A two-dimensional exciton with Rashba coupling in both bands

In effective atomic units, H = ½p² + (σ_xp_y − σ_yp_x) + 0.75(τ_xp_y − τ_yp_x) − 1/r describes the relative motion at zero total momentum, with Pauli matrices σ and τ for the two carriers and no exchange. Enclose E, the lowest level with J_z = L_z + (σ_z + τ_z)/2 = 0 and even parity under x → −x combined with σ_xτ_x, in the 2D continuum.

Bounds, including intermediate ones, are rounded outwards (lower ones down, upper ones up), and each ε up to which W ≥ 0 is proved is rounded down. Gaps and percentages come from the printed numbers.

The mirror parity makes the two helicities equal, so the couplings add. Without the attraction, H₀ has in this sector the lowest band ½p² − √((1.75p_y)² + (1.75p_x)²). Its minimum is at |p| = 1.75, where the energy is E₀ = −1.75²/2 = −49/32. Below, a label (m, spin) stands for its normalized projection on the mirror sector, so that m = 0 with ↑↓ has the spinor (|↑↓⟩ + |↓↑⟩)/√2.

Absorbing the coupling into a matrix gauge field costs at most (3.0625 + 3.0625)/2, so the diamagnetic inequality gives E ≥ −2 − 3.0625 = −5.0625. Giving 0.265p² to the attraction puts its lowest level in this sector, n = 1/2, at −2/0.53. Then the band of H₀ − 0.265p² starts at −1.75²/0.94 ≥ −3.258. Together, E ≥ −7.032. From above, the trial function e^(−λr) with n, m, spin = 1/2, 0, ↑↓ has ⟨H⟩ = 0.5λ² − 2λ, and λ = 2 gives E ≤ −2.

To prove E ≥ ε, show that H − ε has no negative eigenvalue. For a share t of the kinetic energy, write H − ε = [t(p² + λ²)/2 − 1/r] + W. The bracket is diagonal in the Sturmians, which are Coulomb functions with the common exponent λ and ⟨1/r⟩ = 1. Its entries are tλn − 1, with n = radial nodes + |m| + ½, so only the first few are negative. If W ≥ 0, then W ≥ WP(PWP)⁻¹PW for any projector P (Aronszajn), and with P on a few Sturmians that leaves a finite matrix. For one function φ, with w = ⟨s, Wφ⟩ on each Sturmian s, the determinant changes sign, so that one negative eigenvalue is lifted, if ⟨φ, Wφ⟩ + Σw²/(tλn − 1) < 0. Sturmians left out of a table have w = 0.

Take t = 0.45, λ = 3 and ε = −4.83. Then the band of H₀ − 0.225p² starts at −1.75²/1.1 = −245/88. That is at least ε + tλ²/2 = −2.805, so W ≥ 0. For the single Sturmian φ with n, m, spin = 1/2, 0, ↑↓,
  Wφ = [0.825/r + 0.33 + (σ_xp_y − σ_yp_x) + 0.75(τ_xp_y − τ_yp_x)]φ.
The table has each operator's element between s and φ at λ = 1. By scaling, w is their sum with the weights 0.33/3 = 0.11, 1 and 0.75, plus 0.825 for s = φ.
s (n, m, spin) | overlap | σ_xp_y − σ_yp_x | τ_xp_y − τ_yp_x | w | tλn − 1 | w²/(tλn − 1)
1/2, 0, ↑↓ | 1/2 | 0 | 0 | 0.88000 | −0.325 | −2.3828
3/2, 0, ↑↓ | −1/2 | 0 | 0 | −0.055000 | 1.025 | 0.00295
3/2, 1, ↓↓ | 0 | √2/2 | √2/2 | 1.2374 | 1.025 | 1.4938
The last column and ⟨φ, Wφ⟩ = 0.88000 add up to −0.0061 < 0. That lifts the bracket's only negative entry, so E ≥ −4.83.

A mixture φ = Σ c·s does better, at t = 0.4, λ = 3 and ε = −4.42. Then the band of H₀ − 0.2p² starts at −1.75²/1.2 = −245/96. That covers ε + tλ²/2 = −2.62. With ⟨X⟩ for ⟨s, Xφ⟩ at λ = 3,
  w = ⟨s, Wφ⟩ = 1.8·n·c − 0.08⟨1⟩ + ⟨σ_xp_y − σ_yp_x⟩ + 0.75⟨τ_xp_y − τ_yp_x⟩.
s (n, m, spin) | c | ⟨1⟩ | ⟨σ_xp_y − σ_yp_x⟩ | ⟨τ_xp_y − τ_yp_x⟩ | w | tλn − 1 | w²/(tλn − 1)
1/2, 0, ↑↓ | 20 | 3.333 | −4.950 | −4.950 | 9.071 | −0.4 | −205.7
3/2, 0, ↑↓ | 0 | −3.000 | 0 | 0 | 0.2400 | 0.8 | 0.072
3/2, 1, ↓↓ | −7 | −3.5000 | 14.849 | 14.849 | 7.366 | 0.8 | 67.82
5/2, 0, ↑↓ | −1 | −0.8333 | 4.950 | 4.950 | 4.229 | 2 | 8.942
5/2, 1, ↓↓ | 0 | 2.021 | 0 | 0 | −0.1617 | 2 | 0.013
7/2, 0, ↑↓ | 0 | 0.5000 | 0 | 0 | −0.04000 | 3.2 | 5.0e-4
7/2, 1, ↓↓ | 0 | 0 | −1.732 | −1.732 | −3.031 | 3.2 | 2.871
Here Σ cw = 125.6 and the last column sums to −126.0. Their total is negative, so E ≥ −4.42.

Now P takes all Sturmians with n ≤ N. The upper bound is Rayleigh–Ritz's in the same shells, with its own λ, and both are checked in interval arithmetic.
N | functions | λ | t | lower | upper | gap/binding | seconds, given λ
1/2 | 1 | 3 | 0.45 | −4.83 | −2.0 | 0.99 | 0.008
3/2 | 3 | 3 | 0.41 | −4.481 | −4.23 | 0.087 | 0.008
5/2 | 5 | 3 | 0.406 | −4.4134 | −4.374 | 0.014 | 0.009
9/2 | 9 | 3 | 0.405 | −4.40367 | −4.40304 | 2.2e-4 | 0.009
13/2 | 13 | 3 | 0.405 | −4.4035131 | −4.4035040 | 3.2e-6 | 0.009
19/2 | 19 | 3 | 0.4 | −4.403510759 | −4.403510744 | 5.2e-9 | 0.008
The binding energy obeys 2.872260744 ≤ E₀ − E ≤ 2.872260759, and relative gaps use its lower end. The earlier lower bounds fall short of the best upper one by 23% (diamagnetic inequality), 92% (shared kinetic energy), 15% (one-function projection) and 0.57% (mixture).

Perturbation theory from −2 adds −3.0625 (|m| = 1) at second order. Its total, −5.063, is below the best lower bound by 23% of the binding energy.

At N = 9/2 and λ = 3, a small t leaves more Sturmians with tλn < 1, and a large t makes W ≥ 0 fail sooner:
t | 1/(tλ) | W ≥ 0 is proved up to ε = | lower
0.04 | 8.33 | −1.776 | none found
0.1 | 3.33 | −2.152 | −4.4107
0.2 | 1.67 | −2.815 | −4.4051
0.405 | 0.823 | −4.397 | −4.40367
0.7 | 0.476 | −8.255 | −8.26

The best Ritz function's moments (uncertified), with the first trial's in brackets, are ⟨1/r⟩ ≈ 4.58 (4.00), ⟨r⟩ ≈ 0.416 (0.500), ⟨σ_xp_y − σ_yp_x⟩ ≈ −2.42 (0), ⟨τ_xp_y − τ_yp_x⟩ ≈ −2.42 (0) and ⟨σ·τ⟩ ≈ 1.00 (1.00). The weights of abs(m) = 0 and 1 are 0.6909 and 0.3091.

Varying a factor on the coupling:
factor | E₀ | binding at least | at most
0.3 | −0.1378 | 2.1257 | 2.1258
0.7 | −0.7503 | 2.5248 | 2.5250
1 | −49/32 | 2.8722 | 2.8723
1.4 | −3.00125 | 3.3355 | 3.3356

The sector's lowest level of H + g(σ_xp_y − σ_yp_x) is concave in g, and its slope is the mean ⟨σ_xp_y − σ_yp_x⟩. So the chords between lower bounds at ±g and E ≤ −4.403510744 enclose that mean.
g | lower at g | lower at −g | mean ≥ | ≤
0.3 | −5.173563697 | −3.723586444 | −2.57 | −2.26
0.03 | −4.476508647 | −4.331412608 | −2.434 | −2.403
0.003 | −4.410770108 | −4.396260408 | −2.4198 | −2.4167